Three spin-½ fermions on a ring with a barrier

Three spin-½ fermions (ħ = m = 1) move in the continuum on a ring of circumference 16, with −8 ≤ x ≤ 8, in the potential v(x) = χ[−0.25, 0.25], where χ is 1 on its interval and 0 elsewhere. They have the Gaussian repulsion w(r) = 2 exp(−4r²) along the chord r = (16/π)|sin(πΔx/16)|. E is the lowest doublet without flux. What does a flux Φ of half a quantum do?

Bounds, including those on one-particle levels, are rounded outwards (lower ones down, upper ones up). Gaps come from the printed numbers.

The lowest one-particle levels are:
Φ | orbital | free wavenumber | energy to first order in v | certified at least
0 | 1 | 0 | 0 + 0.0313 | 0.0128
0 | 2, 3 | ±(1/8)π | 0.0771 + 0.0313 ± 0.0310 | 0.0772, 0.1232
0 | 4, 5 | ±(1/4)π | 0.3084 + 0.0313 ± 0.0305 | 0.3091, 0.3658
½ | 1, 2 | ±(1/16)π | 0.0193 + 0.0313 ± 0.0312 | 0.0193, 0.0529
½ | 3, 4 | ±(3/16)π | 0.1735 + 0.0313 ± 0.0308 | 0.1739, 0.2268
Dropping w gives E ≥ 2 × 0.0128 + 0.0772 = 0.1028.

A preliminary trial state gives E ≤ 0.22. Bazley's inequality w ≥ P[P(w + c)⁻¹P]⁻¹P − c holds for any projection P and shift c > 0. If P keeps the orbital products with energy under the cutoff 0.22 + 3c, all others stay at or above 0.22, and a finite matrix gives the bound. Projected singly, the pairs in the orbitals (1,1,2), even or odd under exchange, would trade means for harmonic means:
pair | number | ⟨w⟩ | 1/⟨1/(w + 0.05)⟩ − 0.05
(1,1) even | 1 | 0.138 | 0.008
(1,2) odd | 1.5 | 0.1149 − 0.1138 ≈ 0.0011 | 0.0002
(1,2) even | 0.5 | 0.1149 + 0.1138 ≈ 0.2287 | 0.0156
First order is about 0.1028 + 0.138 + 1.5 × 0.0011 + 0.5 × 0.2287 ≈ 0.357. The cutoff 0.37 keeps nine doublets and gives 0.122. The best trial state's main configurations in the first eight orbitals have these uncertified weights.
orbitals | energy | in that matrix's lowest state | in the best trial state
(1,1,2) | 2 × 0.0128 + 0.0772 = 0.1028 | 0.9971 | 0.7714
(2,3,3) | 0.0772 + 2 × 0.1232 = 0.3236 | 0.0014 | 0.0780
(1,2,3) | 0.0128 + 0.0772 + 0.1232 = 0.2132 | 0.0013 | 0.0540
(1,3,4) | 0.0128 + 0.1232 + 0.3091 = 0.4451 | left out | 0.0296
(1,2,5) | 0.0128 + 0.0772 + 0.3658 = 0.4558 | left out | 0.0283
(1,1,4) | 2 × 0.0128 + 0.3091 = 0.3347 | 0.0002 | 0.0098
(2,4,4) | 0.0772 + 2 × 0.3091 = 0.6954 | left out | 0.0071
all others | – | under 0.0005 | 0.0218

Rayleigh–Ritz gives upper bounds, and gaps are relative to w's effect, 0.107.
c | cutoff | states | lower | upper | gap | time
0.05 | 0.37 | 9 | 0.12 | 0.29 | 159% | 40 ms
0.2 | 0.82 | 41 | 0.156 | 0.225 | 64% | 40 ms
0.5 | 1.72 | 137 | 0.184 | 0.216 | 30% | 60 ms
1 | 3.22 | 353 | 0.198 | 0.213 | 14% | 0.12 s
2 | 6.22 | 980 | 0.2062 | 0.2102 | 3.7% | 0.74 s
So 0.2062 ≤ E ≤ 0.2102. The trial state has ⟨Σw⟩ ≈ 0.0376 and largest natural occupations 1.707, 0.968, 0.242, 0.048.

The same method encloses the other states.
state | bound without w | main orbitals and weight | lower | upper | minus E
lowest quartet at Φ = 0 | 0.2132 | (1,2,3), over 99% | 0.21877 | 0.21927 | [0.00857, 0.01307]
lowest doublet at Φ = ½ | 0.0915 | (1,1,2), 77% | 0.1931 | 0.1970 | [−0.0171, −0.0092]
lowest quartet at Φ = ½ | 0.2461 | (1,2,3), over 99% | 0.25125 | 0.25172 | [0.04105, 0.04552]
The flux lowers the ground state by between 0.0092 and 0.0171. The ground state is a doublet at both fluxes.

Other repulsions give:
w | ground state at Φ = 0 | at Φ = ½ | shift
0.2 exp(−4r²) | doublet [0.12553, 0.12609] | doublet [0.11391, 0.11446] | [−0.01218, −0.01107]
0.5 exp(−4r²) | doublet [0.1503, 0.1527] | doublet [0.1384, 0.1408] | [−0.0143, −0.0095]
exp(−4r²) | doublet [0.1768, 0.1817] | doublet [0.1645, 0.1693] | [−0.0172, −0.0075]
3 exp(−4r²) | quartet or doublet [0.2172, 0.2220] | doublet [0.2037, 0.2113] | [−0.0183, −0.0059]